Contact forces on a line: energy bounds for AABBC with masses 3 : 1 : 1

Particles on a continuous line, at zero total momentum, have H = Σpᵢ²/2mᵢ − Σgᵢⱼ δ(xᵢ − xⱼ), with ħ = 1, masses m_A = 3, m_B = 1 and m_C = 1, and couplings g_AA = 2, g_AB = 1, g_AC = −1, g_BB = 0 and g_BC = 4. Like particles are bosons. Bound the bottom E of the spectrum of AABBC, and test its stability.

Bounds given as decimals are rounded outwards (lower ones down, upper ones up), and decimal values of ε down. Percentages come from the printed numbers.

Pairs. If the kinetic energy is shared out as Σaᵢⱼpᵢⱼ², with pᵢⱼ conjugate to xᵢ − xⱼ, each attractive pair contributes at least −g²/4a. With μ the reduced mass, the naive a = 1/(8μ) drops the pairs' overall motion, and Hall and Post's a = (mᵢ + mⱼ)/(2μΣm) does not. Their optimized version also mixes spectators' momenta into each pᵢⱼ (particles are numbered alphabetically). Percentages are gaps to the best upper bound, relative to its size.
The attractive pairs AA, AB and BC get a = (1/12, 1/6, 1/4) and E ≥ −12 + 4 × (−3/2) + 2 × (−16) = −50 (272%), or a = (2/9, 8/27, 2/9) and E ≥ −9/2 + 4 × (−27/32) + 2 × (−18) = −351/8 (226%). With p₁₂ = (p₁ − p₂)/2, p₁₃ = (p₁ − p₃)/2 + (29/108)p₂ + (8/81)p₄ − (17/324)p₅ and p₃₅ = (p₃ − p₅)/2 + (3/296)(p₁ + p₂) − (23/148)p₄, the shares can be a = (0.2877, 0.2124, 0.8089), rounded down, and E ≥ −18.08 (34%).

Orderings. Cut space into the orderings of the particles, and split each contact's g into shares y and y′ for the two orderings that meet there. In one ordering, give the particles numbers u that step up by y from left to right. Completing the squares |∂ᵢΨ + 2mᵢuᵢΨ|², with Σmu shifted to 0, absorbs those shares and leaves the energy ε = −2[Σmu² − (Σmu)²/Σm], so E ≥ min ε. One choice is y = g/2. Another is Barta's, 2mᵢuᵢ = −∂ᵢ ln ψ for ψ = exp(−Σκᵢⱼ|xᵢ − xⱼ|) with κ = μg, and then ε is ψ's local energy. Mirror images are counted together.
Here κ = 3 (AA), 3/4 (AB), −3/4 (AC), 0 (BB) and 2 (BC).
ordering | ε for y = g/2 | 2mu from ψ | its ε
AABBC | −175/9 | −15/4, 9/4, −1/2, −1/2, 5/2 | −105/16
AABCB | −55 | −15/4, 9/4, −1/2, −3/2, 7/2 | −169/16
AACBB | −139/9 | −15/4, 9/4, −11/2, 7/2, 7/2 | −489/16
ABABC | −175/9 | −15/4, −2, 15/4, −1/2, 5/2 | −159/16
ABACB | −91/9 | −15/4, −2, 15/4, −3/2, 7/2 | −223/16
ABBAC | −3 | −15/4, −2, −2, 21/4, 5/2 | −225/16
ABBCA | −157/9 | −15/4, −2, −2, 4, 15/4 | −267/16
ABCAB | −181/9 | −15/4, −2, 0, 9/4, 7/2 | −181/16
ABCBA | −91 | −15/4, −2, 0, 2, 15/4 | −139/16
ACABB | −3 | −15/4, −4, 3/4, 7/2, 7/2 | −363/16
ACBAB | −193/9 | −15/4, −4, 2, 9/4, 7/2 | −309/16
BAABC | −23 | −7/2, −9/4, 15/4, −1/2, 5/2 | −201/16
BAACB | −115/9 | −7/2, −9/4, 15/4, −3/2, 7/2 | −265/16
BABAC | −43/9 | −7/2, −9/4, −2, 21/4, 5/2 | −267/16
BACAB | −3 | −7/2, −9/4, 0, 9/4, 7/2 | −223/16
BBAAC | −55/9 | −7/2, −7/2, −3/4, 21/4, 5/2 | −321/16
Halving is limited by ABCBA, where u = (0, 1/2, 5/2, 9/2, 5) and E ≥ −2[407/4 − (45/2)²/9] = −91 (577%). Barta's choice is limited by AACBB, and gives E ≥ −489/16 (127%).

Best shares. Maximizing min ε, with y + y′ ≥ g at each contact, is a convex problem, whose solution is rounded here. The last column compares its multipliers with the orderings' probabilities in the best one-term trial state, each rounded so that they add up to 1.
ordering | y | ε | probability
AABBC | 1, −0.46, 0, 2.46 | −14.03 | 0.124 / 0.169
AABCB | 1, −0.8, 1.14, 1.54 | −14.03 | 0.134 / 0.174
AACBB | 1, −2.23, 2.86, 0 | −14.04 | 0.161 / 0.092
ABABC | −0.13, 1.46, −0.72, 2.02 | −14.03 | 0.065 / 0.068
ABACB | −0.29, 1.8, −1.21, 1.98 | −14.09 | 0.079 / 0.070
ABBAC | −0.08, 0, 1.72, 0.38 | −14.11 | 0.028 / 0.028
ABBCA | −0.2, 0, 2.74, −1.38 | −14.12 | 0.022 / 0.024
ABCAB | −0.47, 1.39, 0.21, 1.46 | −14.03 | 0.027 / 0.036
ABCBA | −0.46, 1.26, 1.26, −0.46 | −14.04 | 0.011 / 0.015
ACABB | −0.87, 1.23, 1.62, 0 | −14.11 | 0.021 / 0.030
ACBAB | −1.18, 2.61, −0.62, 1.2 | −14.01 | 0.027 / 0.029
BAABC | 1.13, 1, −0.64, 1.83 | −14.07 | 0.095 / 0.084
BAACB | 1.29, 1, −1.32, 2.17 | −14.05 | 0.109 / 0.087
BABAC | 1.08, −0.31, 1.64, 0.18 | −13.95 | 0.040 / 0.035
BACAB | 1.47, 0.32, 0.32, 1.47 | −14.05 | 0.016 / 0.023
BBAAC | 0, 1.31, 1, −0.13 | −14.04 | 0.041 / 0.036
So E ≥ −14.12, and with six decimals in y, E ≥ −14.05 (4.5%, 0.1 s).

Upper bounds. The state exp(−Σ c × gap between neighbours) is continuous if each rate c depends only on the two groups that the gap separates, and an ordering then has weight Π1/c, as does its mirror image.
Barta's ψ has c = 15/4 (A|ABBC), 7/2 (B|AABC), 5/2 (C|AABB), 3/2 (AA|BBC), 23/4 (AB|ABC), 31/4 (AC|ABB), 7 (BB|AAC) and 2 (BC|AAB), and the weighted mean of its ε gives E ≤ −12.02. Rates (4.2, 3.4, 3.5, 2.5, 6.2, 7.7, 6.1, 3.2) give −13.21, and a sum of six such terms gives −13.45 (12 s).

Result. The same method bounds the fragments, whose energies are the break-up thresholds. For the whole cluster, −14.05 ≤ E ≤ −13.45. The thresholds obey E(BBC) + E(AA) ≥ −11.58, E(ABBC) ≥ −9.35, E(AAB) + E(BC) ≥ −8.38 and E(AABC) ≥ −7.88, and the rest are no lower than the last, so AABBC is stable by at least 1.8.